Temple's inequality for hard-core bosons on a graph of eight sites and 14 bonds

The bonds ⟨ij⟩ are 1–2, 1–3, 2–3, 2–4, 2–5, 2–6, 3–5, 3–6, 3–7, 4–6, 5–6, 5–7, 5–8, 6–8. N bosons, at most one to a site, have H = Σ [V nᵢnⱼ − t(bᵢ†bⱼ + bⱼ†bᵢ)]. Enclose the lowest eigenvalue E₀ for
  (a) N = 6; t = 2 on 2–3, 2–6, 3–5, 5–6 and 1 elsewhere; V = −2 on 2–3, 2–6, 3–5, 5–6 and 4 elsewhere
  (b) N = 6; t = 3; V = 1
  (c) N = 6; t = 1; V = 3

Bounds on energies and overlaps are rounded outwards (lower ones down, upper ones up). Percentages come from the rounded numbers as printed.

(a) No off-diagonal element is positive, so by Perron–Frobenius some ground state is nonnegative and has every symmetry. Up to the site permutations (1 4 8 7)(2 6 5 3) and (1 4)(3 6)(7 8), the amplitudes (with their weights) are ψ₁ on 11111100 (4), ψ₂ on 11111010 (8), ψ₃ on 11111001 (8), ψ₄ on 11110011 (4), ψ₅ on 11101101 (2), ψ₆ on 11011011 (2). The weight w counts the configurations that share an amplitude. H is symmetric for the squared norm Σ wψ², and ⟨H⟩ = Σ wψ(Hψ)/Σ wψ². On the amplitudes, H acts as
  (Hψ)₁ = 16ψ₁ − 2ψ₂ − 2ψ₃
  (Hψ)₂ = −ψ₁ + 18ψ₂ − 3ψ₃ − ψ₄
  (Hψ)₃ = −ψ₁ − 3ψ₂ + 14ψ₃ − ψ₄ − ψ₅ − ψ₆
  (Hψ)₄ = −2ψ₂ − 2ψ₃ + 12ψ₄ − 4ψ₆
  (Hψ)₅ = −4ψ₃ + 16ψ₅
  (Hψ)₆ = −4ψ₃ − 8ψ₄ + 20ψ₆

Delete row and column 4. What is left maps (3, 2, 4, 3, 2) to (36, 21, 42, 32, 24), so none of its levels is below the smallest entry-by-entry ratio of the second vector to the first (Barta). By interlacing, the second level of these equations is at least β = 21/2. Then ⟨(H − E₀)(H − β)⟩ ≥ 0 gives E₀ ≥ ⟨H⟩ − σ²/(β − ⟨H⟩), for a state of variance σ² with ⟨H⟩ < β (Temple), while E₀ ≤ ⟨H⟩.

ψ = (1, 1, 2, 4, 1, 3) has Hψ = (10, 7, 16, 30, 8, 20), and
  ⟨ψ|ψ⟩ = 4 + 8 + 32 + 64 + 2 + 18 = 128
  ⟨ψ|Hψ⟩ = 40 + 56 + 256 + 480 + 16 + 120 = 968
  ⟨Hψ|Hψ⟩ = 400 + 392 + 2048 + 3600 + 128 + 800 = 7368
So ⟨H⟩ = 968/128 = 121/16 = 7.5625 and σ² = 7368/128 − (968/128)² ≈ 0.3711. In terms of the three sums, Temple's bound is (β⟨ψ|Hψ⟩ − ⟨Hψ|Hψ⟩)/(β⟨ψ|ψ⟩ − ⟨ψ|Hψ⟩), so E₀ ≥ [(21/2)·968 − 7368]/[(21/2)·128 − 968] = 699/94 ≥ 7.4361.

ψ = (2, 3, 6, 14, 3, 11) has Hψ = (14, 20, 45, 106, 24, 84), and
  ⟨ψ|ψ⟩ = 16 + 72 + 288 + 784 + 18 + 242 = 1420
  ⟨ψ|Hψ⟩ = 112 + 480 + 2160 + 5936 + 144 + 1848 = 10680
  ⟨Hψ|Hψ⟩ = 784 + 3200 + 16200 + 44944 + 1152 + 14112 = 80392
So ⟨H⟩ = 10680/1420 = 534/71 ≤ 7.5212 and σ² = 80392/1420 − (10680/1420)² ≈ 0.0467. Then E₀ ≥ [(21/2)·10680 − 80392]/[(21/2)·1420 − 10680] ≥ 7.5054. This state's squared overlap with the ground state is at least (β − ⟨H⟩)/(β − E₀) (Eckart), and so by the lower bound at least 0.994.

Hence 7.5054 ≤ E₀ ≤ 7.5212, a gap of 0.24% of the trial energy's depth below the best unsymmetrized configuration (at 14). Numerically (uncertified) E₀ ≈ 7.5155, so the lower bound has 64% of the slack.

(b) Now
  (Hψ)₁ = 10ψ₁ − 6ψ₂ − 6ψ₃
  (Hψ)₂ = −3ψ₁ + 5ψ₂ − 6ψ₃ − 3ψ₄
  (Hψ)₃ = −3ψ₁ − 6ψ₂ + 4ψ₃ − 3ψ₄ − 3ψ₅ − 3ψ₆
  (Hψ)₄ = −6ψ₂ − 6ψ₃ − ψ₄ − 6ψ₆
  (Hψ)₅ = −12ψ₃ + 10ψ₅
  (Hψ)₆ = −12ψ₃ − 12ψ₄ + 5ψ₆

Delete row and column 4. What is left maps (2, 2, 3, 2, 3) to (−10, −14, −21, −16, −21), so β = −8.

ψ = (1, 1, 2, 3, 1, 3) has Hψ = (−8, −19, −22, −39, −14, −45), and
  ⟨ψ|ψ⟩ = 4 + 8 + 32 + 36 + 2 + 18 = 100
  ⟨ψ|Hψ⟩ = −32 − 152 − 352 − 468 − 28 − 270 = −1302
  ⟨Hψ|Hψ⟩ = 256 + 2888 + 3872 + 6084 + 392 + 4050 = 17542
So ⟨H⟩ = −1302/100 = −13.02 and σ² = 17542/100 − (1302/100)² = 5.8996. Then E₀ ≥ [−8·(−1302) − 17542]/[−8·100 + 1302] = −3563/251 ≥ −14.1953.

ψ = (4, 6, 9, 15, 5, 16) has Hψ = (−50, −81, −120, −201, −58, −208), and
  ⟨ψ|ψ⟩ = 64 + 288 + 648 + 900 + 50 + 512 = 2462
  ⟨ψ|Hψ⟩ = −800 − 3888 − 8640 − 12060 − 580 − 6656 = −32624
  ⟨Hψ|Hψ⟩ = 10000 + 52488 + 115200 + 161604 + 6728 + 86528 = 432548
So ⟨H⟩ = −32624/2462 ≤ −13.2510 and σ² = 432548/2462 − (32624/2462)² ≈ 0.1003. Then E₀ ≥ [−8·(−32624) − 432548]/[−8·2462 + 32624] ≥ −13.2702. This state's squared overlap with the ground state is at least 0.996.

Hence −13.2702 ≤ E₀ ≤ −13.2510, a gap of 0.11% of the trial energy's depth below the best unsymmetrized configuration (at 5). Numerically E₀ ≈ −13.2553, so the lower bound has 78% of the slack.

(c) Now
  (Hψ)₁ = 30ψ₁ − 2ψ₂ − 2ψ₃
  (Hψ)₂ = −ψ₁ + 23ψ₂ − 2ψ₃ − ψ₄
  (Hψ)₃ = −ψ₁ − 2ψ₂ + 20ψ₃ − ψ₄ − ψ₅ − ψ₆
  (Hψ)₄ = −2ψ₂ − 2ψ₃ + 13ψ₄ − 2ψ₆
  (Hψ)₅ = −4ψ₃ + 30ψ₅
  (Hψ)₆ = −4ψ₃ − 4ψ₄ + 15ψ₆

Delete row and column 4. What is left maps (1, 1, 2, 1, 5) to (24, 18, 31, 22, 67), so β = 67/5.

ψ = (0, 0, 1, 4, 0, 4) has Hψ = (−2, −6, 12, 42, −4, 40), and
  ⟨ψ|ψ⟩ = 8 + 64 + 32 = 104
  ⟨ψ|Hψ⟩ = 96 + 672 + 320 = 1088
  ⟨Hψ|Hψ⟩ = 16 + 288 + 1152 + 7056 + 32 + 3200 = 11744
So ⟨H⟩ = 1088/104 = 136/13 ≤ 10.4616 and σ² = 11744/104 − (1088/104)² ≈ 3.4793. Then E₀ ≥ [(67/5)·1088 − 11744]/[(67/5)·104 − 1088] = 1772/191 ≥ 9.2774.

ψ = (1, 2, 4, 15, 1, 16) has Hψ = (18, 22, 43, 151, 14, 164), and
  ⟨ψ|ψ⟩ = 4 + 32 + 128 + 900 + 2 + 512 = 1578
  ⟨ψ|Hψ⟩ = 72 + 352 + 1376 + 9060 + 28 + 5248 = 16136
  ⟨Hψ|Hψ⟩ = 1296 + 3872 + 14792 + 91204 + 392 + 53792 = 165348
So ⟨H⟩ = 16136/1578 = 8068/789 ≤ 10.2257 and σ² = 165348/1578 − (16136/1578)² ≈ 0.2203. Then E₀ ≥ [(67/5)·16136 − 165348]/[(67/5)·1578 − 16136] ≥ 10.1561. This state's squared overlap with the ground state is at least 0.978.

Hence 10.1561 ≤ E₀ ≤ 10.2257, a gap of 1.5% of the trial energy's depth below the best unsymmetrized configuration (at 15). Numerically E₀ ≈ 10.2089, so the lower bound has 76% of the slack.